Is the CCSD density matrix that of any state? Vinylallene (C₅H₆) with C2–C3 at 2.5 Å, (8e, 8o)

The model geometry is Cs, with these bond lengths in Å: C1–C2 1.33; C2–C3 1.45; C3–C4 1.31; C4–C5 1.29; C1–H1 1.08; C1–H2 1.08; C2–H3 1.08; C3–H4 1.08; C5–H5, C5–H6 1.08. Angles: C3–C4–C5 180°, C4–C3–C2 123°, C1–C2–C3 123°, H4–C3–C2 117°, H3–C2–C3 116°, H1–C1–C2 122°, H2–C1–C2 122°, H5–C5–C4 122°. Dihedrals: H5–C5–C3–C2 −90°, C4–C3–C2–C1 180°, H4–C3–C2–C1 0°, H3–C2–C3–C4 0°, H1–C1–C2–C3 0°, H2–C1–C2–C3 180°. From there C2–C3 is set to 2.5 Å, the pieces moving rigidly. H is the Coulomb Hamiltonian of 8 electrons in the 8 natural orbitals of a ¹A′ CASSCF/6-31G solution, with 14 inner orbitals (12 a′, 2 a″) kept full. This finite model is defined by its integrals in double precision, and its lower bounds say nothing about the continuum.

Orbitals (Cs labels; main atomic weights):
1 (a′): σ(C3–C4); C3 2s 38%, C4 2p 29%, C4 2s 14%
2 (a′): σ(C3–H4); C3 2p 49%, H4 1s 34%
3 (a″): π(C3–C4); C3 2p 52%, C4 2p 46%
4 (a′): σ(C2–C3); C2/C3 2p 76%, C3 2s 10%
5 (a′): σ*(C2–C3); C2 2p 37%, C3 2p 34%
6 (a″): π*(C3–C4); C4 2p 48%, C3 2p 47%
7 (a′): σ*(C3–H4); H4 1s 55%, C3 2p 26%
8 (a′): σ*(C3–C4); C4 2s 34%, C3 2p 30%, C3 2s 18%

The determinant Φ with occupations |22220000⟩ lies at −192.4983 hartree. E is H's lowest singlet eigenvalue, in millihartree (mEh) from there, and −E will be called the correlation energy. Which positivity conditions do the CCSD moments break, and does that take the CCSD energy below E?

Energy bounds are rounded outwards (lower ones down, upper ones up), and the Hartree–Fock, MP2, CCSD and CCSD(T) energies towards E. The bounds' gaps, and the percentages that follow, come from the printed numbers.

⟨H⟩ is linear in the one- and two-electron density matrices (the moments), so its minimum under conditions that every state obeys is a lower bound, here certified in interval arithmetic. The minimizing moments are called the optimum. With annihilators a, occupations n = a†a and their total N, ⟨B†B⟩ ≥ 0 for any linear combination B of monomials aa (D), a†a† (Q) or a†a (G). For aaa (T1) or a†aa (T2), the three-electron terms cancel in ⟨B†B + BB†⟩ ≥ 0. The moments are spin-invariant, and obey the sum rules ⟨X(N − 8)⟩ = ⟨XS_z⟩ = 0 for X = 1 or a†a.

Full CI (924 ¹A′ functions) gives a state Ψ with the leading weights |22220000⟩ 0.834, |22202000⟩ 0.101, |22020200⟩ 0.026, |22111100⟩ 0.0074, |12120101⟩ 0.0050, |20220020⟩ 0.0047. Ψ proves E ≤ −146.791 and is numerically exact, so a lower bound's gap to that is its own slack. MP2, CCSD (iterated from the CISD amplitudes) and CCSD(T) are floating-point values for the same H, on the restricted Hartree–Fock solution that Φ relaxes to. Its HOMO–LUMO gap is 0.47 hartree. In mEh from Φ, it lies at −0.170, MP2 at −102.870, CCSD at −145.473 and CCSD(T) at −146.408.

The CCSD moments are symmetrized matrix elements between its left (Λ) and right states. They obey the sum rules and give its energy, but since the two states differ, squares need not be positive. Like the optima, they are uncertified. In this selection, n with no arrow counts both spins, and S is an orbital's spin.
rounded mean of | Ψ | CCSD | DQG+T1+T2 | DQG
n₁ | 1.983 | 1.984 | 1.983 | 1.976
n₂ | 1.976 | 1.977 | 1.976 | 1.971
n₃ | 1.918 | 1.918 | 1.917 | 1.899
n₄ | 1.775 | 1.778 | 1.774 | 1.767
n₅ | 0.227 | 0.223 | 0.228 | 0.242
n₆ | 0.082 | 0.082 | 0.083 | 0.093
n₇ | 0.021 | 0.020 | 0.021 | 0.027
n₈ | 0.018 | 0.017 | 0.019 | 0.024
a†₅↑a†₅↓a₄↓a₄↑ | −0.307 | −0.305 | −0.306 | −0.313
a†₆↑a†₆↓a₃↓a₃↑ | −0.169 | −0.170 | −0.170 | −0.176
a†₇↑a†₇↓a₂↓a₂↑ | −0.074 | −0.074 | −0.074 | −0.089
S₅·S₆ | −0.006 | −0.007 | −0.007 | −0.007
S₃·S₄ | −0.005 | −0.006 | −0.006 | −0.006

An eigenvalue is the least value of a condition's mean square over B with coefficients of norm 1. For the CCSD moments:
condition | eigenvalue | its operator B
D | −0.00058 | 0.68 a₆↓a₅↑ − 0.68 a₆↑a₅↓ − 0.16 a₈↓a₆↑ + 0.16 a₈↑a₆↓ + …
Q | −0.00064 | 0.69 a†₃↑a†₄↓ − 0.69 a†₃↓a†₄↑ − 0.12 a†₁↑a†₃↓ + 0.12 a†₁↓a†₃↑ + …
G | −0.00094 | 0.76 a†₃↑a₆↓ − 0.59 a†₄↑a₅↓ + 0.16 a†₅↑a₄↓ − 0.11 a†₆↑a₃↓ − 0.10 a†₁↑a₈↓ + …
T1 | above −10⁻⁵ | –
T2 | −0.0017 | 0.49 n₅↑a₄↑ + 0.48 n₅↓a₄↑ − 0.43 a†₄↓a₅↓a₅↑ − 0.39 n₄↓a₄↑ + 0.14 a†₆↓a₅↓a₃↑ + …

CCSD violates D, for example on orbitals 1 [σ(C3–C4)], 3 [π(C3–C4)] and 6 [π*(C3–C4)]. Take B₁ = a₁↓a₁↑, B₂ = a₃↓a₃↑ and B₃ = a₆↓a₆↑.
rounded mean of | Ψ | CCSD
B₁†B₁ = n₁↑n₁↓ | 0.98590 | 0.98641
B₂†B₂ = n₃↑n₃↓ | 0.94928 | 0.94860
B₃†B₃ = n₆↑n₆↓ | 0.03083 | 0.03044
B₁†B₂ = a†₁↑a†₁↓a₃↓a₃↑ | 0.00337 | 0.00337
B₁†B₃ = a†₁↑a†₁↓a₆↓a₆↑ | −0.01441 | −0.01410
B₂†B₃ = a†₃↑a†₃↓a₆↓a₆↑ | −0.16914 | −0.16958
For B = B₁ + 10B₂ + 56B₃, the last column gives ⟨B†B⟩ = 0.98641 + 100×0.94860 + 3136×0.03044 + 20×0.00337 − 112×0.01410 − 1120×0.16958 = −0.13515, against 1.61346 in Ψ.

CCSD violates Q, for example on orbitals 3 [π(C3–C4)], 4 [σ(C2–C3)], 5 [σ*(C2–C3)] and 6 [π*(C3–C4)]. Take B₁ = a†₅↑a†₆↓, B₂ = a†₅↓a†₆↑ and B₃ = a†₃↑a†₄↓.
rounded mean of | Ψ | CCSD
B₁†B₁ = (1−n₅↑)(1−n₆↓) = 1 − n₅↑ − n₆↓ + n₅↑n₆↓ | 0.85429 | 0.85211
B₂†B₂ = (1−n₅↓)(1−n₆↑) = 1 − n₅↓ − n₆↑ + n₅↓n₆↑ | 0.85429 | 0.85211
B₃†B₃ = (1−n₃↑)(1−n₄↓) = 1 − n₃↑ − n₄↓ + n₃↑n₄↓ | 0.00812 | 0.00436
B₁†B₂ = a₆↓a₅↑a†₅↓a†₆↑ = a†₅↓a†₆↑a₆↓a₅↑ | −0.00405 | −0.00455
B₁†B₃ = a₆↓a₅↑a†₃↑a†₄↓ = a†₃↑a†₄↓a₆↓a₅↑ | −0.04581 | −0.04951
B₂†B₃ = a₆↑a₅↓a†₃↑a†₄↓ = a†₃↑a†₄↓a₆↑a₅↓ | 0.03905 | 0.03872
For B = B₁ − B₂ + 18B₃, the last column gives ⟨B†B⟩ = 0.85211 + 0.85211 + 324×0.00436 + 2×0.00455 − 36×0.04951 − 36×0.03872 = −0.05032, against 1.29260 in Ψ.

CCSD violates G, for example on orbitals 3 [π(C3–C4)], 4 [σ(C2–C3)], 5 [σ*(C2–C3)] and 6 [π*(C3–C4)]. Take B₁ = a†₅↑a₃↑, B₂ = a†₅↓a₃↓ and B₃ = a†₄↑a₆↑.
rounded mean of | Ψ | CCSD
B₁†B₁ = n₃↑(1−n₅↑) = n₃↑ − n₃↑n₅↑ | 0.85274 | 0.85048
B₂†B₂ = n₃↓(1−n₅↓) = n₃↓ − n₃↓n₅↓ | 0.85274 | 0.85048
B₃†B₃ = (1−n₄↑)n₆↑ = n₆↑ − n₄↑n₆↑ | 0.00679 | 0.00291
B₁†B₂ = a†₃↑a₅↑a†₅↓a₃↓ = −a†₃↑a†₅↓a₅↑a₃↓ | 0.00064 | 0.00110
B₁†B₃ = a†₃↑a₅↑a†₄↑a₆↑ = a†₃↑a†₄↑a₆↑a₅↑ | −0.00676 | −0.01079
B₂†B₃ = a†₃↓a₅↓a†₄↑a₆↑ = a†₃↓a†₄↑a₆↑a₅↓ | −0.04581 | −0.04951
For B = B₁ + 3B₂ + 51B₃, the last column gives ⟨B†B⟩ = 0.85048 + 9×0.85048 + 2601×0.00291 + 6×0.00110 − 102×0.01079 − 306×0.04951 = −0.17033, against 11.48465 in Ψ.

The lower bounds L are:
conditions | L | gap over −E | seconds
DQ | −598.555 | 308% | 0.2
DQG | −166.977 | 14% | 0.2
DQG+T1 | −152.527 | 3.9% | 0.7
DQG+T1+T2 | −147.420 | 0.43% | 4.1
Each comes with an identity ⟨H⟩ − L = a sum of squares, which holds for any moments that obey the sum rules. Split by condition, the certificates found give, in mEh:
certificate | moments | D | Q | G | T1 | T2 | rounding | ⟨H⟩ − L
DQ | Ψ | 213.559 | 238.204 | – | – | – | 0.001 | 451.764
DQ | CCSD | 214.315 | 238.766 | – | – | – | 0.001 | 453.082
DQG | Ψ | 3.290 | 2.646 | 14.250 | – | – | 0.000 | 20.186
DQG | CCSD | 3.174 | 2.527 | 15.803 | – | – | 0.000 | 21.504
DQG+T1 | Ψ | 0.129 | 0.245 | 1.792 | 3.569 | – | 0.001 | 5.736
DQG+T1 | CCSD | 0.081 | 0.073 | 3.226 | 3.673 | – | 0.001 | 7.054
DQG+T1+T2 | Ψ | 0.012 | 0.043 | 0.186 | 0.000 | 0.387 | 0.001 | 0.629
DQG+T1+T2 | CCSD | 0.011 | −0.014 | 0.868 | 0.000 | 1.082 | 0.000 | 1.947

CCSD is at least 1.318 mEh above E (about 0.90% of −E), although no state has its moments. CCSD(T) is at least 0.383 mEh above E (about 0.26% of −E). MP2 is at least 43.921 mEh above E (about 30% of −E).